H at 1.5 bohr from a hard wall: finding a lower bound with a short, complete proof

An electron is kept in z > 0 by a hard wall, and is at distance b from a nucleus B of charge 1, fixed on the z axis at z = 1.5. Its distance from B's mirror image A is a. E is the ground-state energy. In atomic units
  H = −∇²/2 + V, with V = −1/b.
A large variational calculation gives a computed E, which guides the searches but is not used in the proofs. The task is to prove a lower bound without a basis set, and to find an upper bound.

Use the prolate spheroidal coordinates λ = (a + b)/3 and μ = (a − b)/3, and let p = λ² − μ², so that λ ≥ 1, 0 ≤ μ ≤ 1 and V = −2λ/(3p) − 2μ/(3p). The lowest state is unique and has no nodes, so it is a function of λ and μ. With Δ = ∇²,
  |∇λ|² = 4(λ² − 1)/(9p), |∇μ|² = 4(1 − μ²)/(9p), ∇λ·∇μ = 0, Δλ = 8λ/(9p), Δμ = −8μ/(9p).

The local energy of φ = exp(−S) is
  W = Hφ/φ = V + ΔS/2 − |∇S|²/2.
For any state ψ of this form, integration by parts gives ⟨ψ|H − W|ψ⟩ = ∫|∇ψ − ψ∇φ/φ|²/2 ≥ 0, so E ≥ inf W (Barta's inequality). Here S must be finite inside the region. It may have cusps, but no kink across a surface, which would add a delta function to W. To be checked by hand, the proof must be short, so allow at most 30 terms in the numerator of W minus a constant, as one fraction in λ and μ. Limits are for ε → 0⁺. Proved bounds are rounded outwards, the window comes from the printed bounds, and its percentage is rounded up.

A beam search adds simple terms to S one at a time, within that limit, with constants sized from the variational calculation. At each step it keeps up to three forms of S, judged by their gap to the computed E and the length of the numerator, and in all it tries about 140. The steps below retrace the start of the winning form, and show in hindsight that all but the last fall short of the final bound. Each new term is compared with others that are picked afterwards, from those that do clearly worse, or from the best few of those that are too long for the search.

Start with S = αλ + βμ + γ ln(λμ), for which
  W = −2γ(λ² − 1)/(9λ²p) − 2γ(1 − μ²)/(9μ²p) + 2(2α − 3)λ/(9p) − 2(2β + 3)μ/(9p) − 2(γ/λ + α)²(λ² − 1)/(9p) − 2(1 − μ²)(γ/μ + β)²/(9p).
A search over simple configurations finds a few that bound inf W from above.
  At λ = 1 + ε, μ = 1 (at B), εW tends to C₁ = 2α/9 − 2β/9 − 2/3, which must not be negative.
  At λ = 1, μ = 0.5 (between A and B, 0.75 from B), W is W₁ = −2β²/9 − 8βγ/9 − 8γ²/9 + 16α/27 − 8β/27 − 8γ/9 − 4/3.
  At λ = 2, μ = 1 (on the axis, 1.5 from B), W is W₂ = −2α²/9 − 2αγ/9 − γ²/18 + 8α/27 − 4β/27 − γ/18 − 2/3.
So inf W ≤ W₁/3 + 2W₂/3 + 11C₁/27 = −4α²/27 − 4αγ/27 − 2β²/27 − 8βγ/27 − γ²/3 + 118α/243 − 70β/243 − γ/3 − 94/81 = −469/972 − (36α + 18γ − 59)²/8748 − (18β + 36γ + 35)²/4374. Whatever the coefficients, that is at most −0.482.

Some candidates for a term δf, with all the coefficients optimized (computed):
  f | terms in the numerator | best δ | inf W
  1/λ | 11 | −0.49 | −0.472
  μ⁶ | 15 | no gain (meaning under about 1% of what is left to gain)
  ln(λ² + μ²) | 23 | 0.098 | −0.493
  1/(2 + μ) | 29 | no gain
  ln(λ) | 9 | 0.60 | −0.439
  ln(1 + λ² − μ²) | 34 | no gain
The winning form has f = ln(λ), for which Δf = 4(1/λ² + 1)/(9p), so that S = αλ + βμ + γ ln(λμ) + δ ln(λ).
The winning form has two more terms, ln(2 + μ) and μ³, which raise inf W to about −0.41173 (computed). But no short proof is found beyond this step, so stop here.
This step's optimum has α ≈ 1.39, β ≈ −1.01, γ ≈ −0.622 and δ ≈ 0.600. To leave room to round the coefficients, aim for E ≥ −0.44. No short proof of that is found, so settle for E ≥ −0.45. The best bound proved along the way is E ≥ −0.44, with S = 139λ/100 − 101μ/100 − 31 ln(λμ)/50 + 3 ln(λ)/5, but its proof is not short enough to check by hand.

Round the coefficients to fractions one at a time, optimizing the rest again. Repeat with larger denominators, and keep the shortest proof found. With S = 11λ/8 − μ − 5 ln(λμ)/8 + 5 ln(λ)/8,
  ∂S/∂λ = 11/8
  ∂S/∂μ = −5/(8μ) − 1
  ΔS = (5/μ² + 5 + 22λ + 16μ)/(18p)
Multiply W + 0.45 by D = 1440μ²(λ² − μ²), which is positive, one part at a time:
  D(V + 0.45) = −960λμ² − 960μ³ + 648λ²μ² − 648μ⁴
  DΔS/2 = 200 + 200μ² + 880λμ² + 640μ³
  D|∇S|²/2 = 605μ²(λ² − 1) + 5(1 − μ²)(5 + 8μ)²
    = 125 + 400μ − 410μ² − 400μ³ + 605λ²μ² − 320μ⁴
  N = D(W + 0.45) = 75 − 400μ + 610μ² − 80λμ² + 80μ³ + 43λ²μ² − 328μ⁴
Put λ = 1 + w and μ = 1 − v, with 0 ≤ v ≤ 1 and w ≥ 0. Then
  N = 326v + 6w − 1155v² − 12vw + 43w² + 1232v³ + 6v²w − 86vw² − 328v⁴ + 43v²w²
    = 22v(5 − 8v)²/3 + 30v(1 − 2v)²(1 − v²) + w(1 − v)²(6 + 43w) + 1009v(1 − v)⁴/9 + 5v/9 + v²/9 + 4v⁴/9 + 71v⁵/9
In the final forms, every term is a product of squares and of factors that are nonnegative in the allowed ranges, so W ≥ −0.45 everywhere, and E ≥ −0.45.

For an upper bound, try ψ = P exp(−S), with S = αλ and P equal to (λμ) times a polynomial. With the parameters optimized (computed), a constant polynomial gives −0.3916.
For one more term in it, 10 candidates are tried. The best, and a few of those that do clearly worse, would give:
  μ²: −0.4076
  μ⁴: −0.4056
  μ: −0.4061
  λ: −0.3916
  λμ²: −0.4062
Keep μ².
The other nine are tried for the next term, and are listed in the same way:
  λ²μ²: −0.4081
  λ: −0.4076
  λ²: −0.4088
  λ³: −0.4105
Keep λ³.

Take S = 7λ/3 and P = λμ(11 + 7μ² + λ³). By the variational principle E ≤ ⟨WP² + |∇P|²/2⟩/⟨P²⟩, where ⟨X⟩ is the mean of X with weight exp(−2S). Here
  W = V + ΔS/2 − |∇S|²/2 = 2(49 + 15λ − 27μ − 49λ²)/(81p)
  P² = 121λ²μ² + 154λ²μ⁴ + 22λ⁵μ² + 49λ²μ⁶ + 14λ⁵μ⁴ + λ⁸μ²
  |∇P|²/2 = 2(121λ² − 121μ² + 462λ²μ² − 154μ⁴ + 22λ⁵ − 88λ³μ² + 133λ²μ⁴ − 49μ⁶ + 108λ⁵μ² − 56λ³μ⁴ + λ⁸ − 16λ⁶μ² − 392λ²μ⁶ + 14λ⁵μ⁴ + 15λ⁸μ²)/(9p)
The volume element is proportional to λ² − μ², with μ from 0 to 1 and λ from 1 to ∞. Every integrand is then a polynomial times exp(−kλ), and the integrals Aₙ of λⁿ exp(−kλ) obey Aₙ = A₀ + nAₙ₋₁/k.
With the exact means, ⟨P²⟩ ≈ 194.49 and ⟨WP² + |∇P|²/2⟩ ≈ −79.815, which proves E ≤ −0.4103.

Together, −0.45 ≤ E ≤ −0.4103, a window of 0.0397. The continuum starts at 0, so the state is bound, and the window is at most 9.7% of its binding energy.